Moment bounds for a dimer of edge-sharing t₂g ions with eight electrons

The cluster has six orbitals and eight electrons, with model parameters in eV:
- ion A: orbitals xz, yz and xy at ε = 0, with xy raised by 0.3; U = 2.5, J = 0.5
- ion B: orbitals xz, yz and xy at ε = −1, with xy raised by 0.3; U = 2.5, J = 0.5
Each atom has Σ εᵢnᵢ + U Σ nᵢ↑nᵢ↓, plus Kanamori's (U − 5J/2)nᵢnⱼ − 2J Sᵢ·Sⱼ + J(c†ᵢ↑c†ᵢ↓cⱼ↓cⱼ↑ + h.c.) for each pair of its orbitals. The hopping −t Σσ (c†ᵢσ cⱼσ + h.c.) has t = 0.4 for A(xy)–B(xy); t = −0.2 for A(xz)–B(yz) and A(yz)–B(xz).

E(S) is this finite model's lowest energy with total spin S, measured from 13.6 eV, the rounded minimum without hopping. Do high-degree operators on single atoms or bilinears between atoms give the better lower bound?

Bounds are rounded outwards (lower ones down, upper ones up, after a tiny safety margin that can shift even round values). Gaps and percentages come from the printed numbers, and those marked ≤ are rounded up.

Writing n(s) for n electrons with spin s, the interacting atoms have these lowest energies at and near their fillings:
- A: 2(0) at 2; 2(1) at 1; 3(1/2) at 4.717; 3(3/2) at 3.3; 4(0) at 9.654; 4(1) at 8.8
- B: 4(0) at 5.654; 4(1) at 4.8; 5(1/2) at 10.3; 6(0) at 17.1

Without hopping, a lowest state has 3(3/2) on A and 5(1/2) on B, at 3.3 + 10.3. With it, numerical eigenvectors give E(0) ≤ −0.2418, E(1) ≤ −0.3890 and E(2) ≤ −0.3007. For certified lower bounds we minimize ⟨H⟩ over symmetric moments that make ⟨X†Y⟩ positive semidefinite for X and Y in one list for the whole cluster, in a state annihilated by Σnᵢ − 8, by the total Sᶻ − S and S⁺, and by operators that lead to an impossible sector. The list always has 1, c, c† and the bilinears within each atom.

One route adds the bilinears between atoms, which gives the D, Q and G conditions. The other makes each interacting atom's density matrix positive, and adds the spin-½ parts of its cubic operators c†cc and quintic ones c†c†ccc, with adjoints, in which just one orbital, a hopping one, appears an odd number of times. For example, with A's orbitals numbered in order, the commutator of c₁↑ with that atom's energy is 2.5n₁↓c₁↑ + n₂↑c₁↑ + 1.5n₂↓c₁↑ − 0.5S⁻₂c₁↓ + 0.5c†₁↓c₂↓c₂↑ + n₃↑c₁↑ + 1.5n₃↓c₁↑ − 0.5S⁻₃c₁↓ + 0.5c†₁↓c₃↓c₃↑. Spin dressing adds Sᶻc↑ + S⁻c↓, with an ion's spin and another atom's hopping electron.

constraints | moments for each S | seconds | E(0) ≥ | E(1) ≥ | E(2) ≥ | gap/|E(1)|
atomic density matrices | 87, 176, 176 | 0.6 | −1.201 | −1.038 | −0.4001 | 167%
those + cubic | 183, 368, 368 | 1.9 | −0.493 | −0.559 | −0.3010 | 44%
those + cubic + quintic | 1183, 2368, 2368 | 123 | −0.412 | −0.521 | −0.3008 | 34%
DQG | 71, 156, 156 | 0.4 | −0.3101 | −0.4558 | −0.3008 | 17%
DQG + atomic density matrices | 109, 232, 232 | 1.1 | −0.3048 | −0.4333 | −0.3008 | 11%
both routes | 1183, 2380, 2380 | 124 | −0.2515 | −0.3955 | −0.3008 | 1.7%
both + spin dressing | 1271, 2592, 2592 | 175 | −0.2480 | −0.3945 | −0.3008 | 1.4%

For the triplet, which hopping takes down to −0.389 eV, the atomic route leaves 2.0 times the gap that DQG does. The trial states put the quintet 88.3 meV above the triplet, and the table proves at least 88.2 meV. These are some uncertified optimal moments for S = 1, each rounded on its own, where a hop is Σσ (c†c + h.c.).

mean of | first row | with cubic | DQG | last row | trial state, symmetrized
electrons in A(xz) | 1.309 | 1.245 | 1.223 | 1.223 | 1.217
electrons in A(xy) | 1.086 | 1.132 | 1.063 | 1.034 | 1.029
electrons in B(xz) | 1.599 | 1.606 | 1.713 | 1.766 | 1.780
electrons in B(xy) | 1.098 | 1.166 | 1.066 | 0.987 | 0.978
spin squared on A | 2.445 | 2.584 | 2.729 | 2.780 | 2.815
spin squared on B | 1.613 | 1.468 | 1.210 | 1.175 | 1.154
hop A(xz)–B(yz) | −1.051 | −0.887 | −0.517 | −0.637 | −0.621
hop A(xy)–B(xy) | 1.794 | 0.974 | 0.852 | 0.916 | 0.912
spin product of A and B | −1.029 | −1.026 | −0.969 | −0.977 | −0.984

Scaling every hopping changes the comparison as follows.

S | factor | E(S) ≤ | with cubic | gap | DQG | gap
0 | 0.25 | −0.0152 | −0.0358 | 136% | −0.0223 | 47%
0 | 0.5 | −0.0609 | −0.1368 | 125% | −0.0858 | 41%
0 | 2 | −0.9081 | −1.449 | 60% | −1.019 | 12%
0 | 4 | −2.8533 | −3.592 | 26% | −2.9333 | 2.8%
1 | 0.25 | −0.0542 | −0.0959 | 77% | −0.206 | 280%
1 | 0.5 | −0.1370 | −0.2213 | 62% | −0.252 | 84%
1 | 2 | −1.1681 | −1.390 | 19% | −1.2025 | 2.9%
1 | 4 | −3.2146 | −3.364 | 4.6% | −3.2288 | 0.44%
2 | 0.25 | −0.071927 | −0.071936 | ≤0.02% | −0.071928 | ≤0.01%
2 | 0.5 | −0.14615 | −0.14617 | ≤0.02% | −0.14616 | ≤0.01%
2 | 2 | −0.69408 | −0.7801 | 12% | −0.69409 | ≤0.01%
2 | 4 | −1.80024 | −1.8621 | 3.4% | −1.80025 | ≤0.01%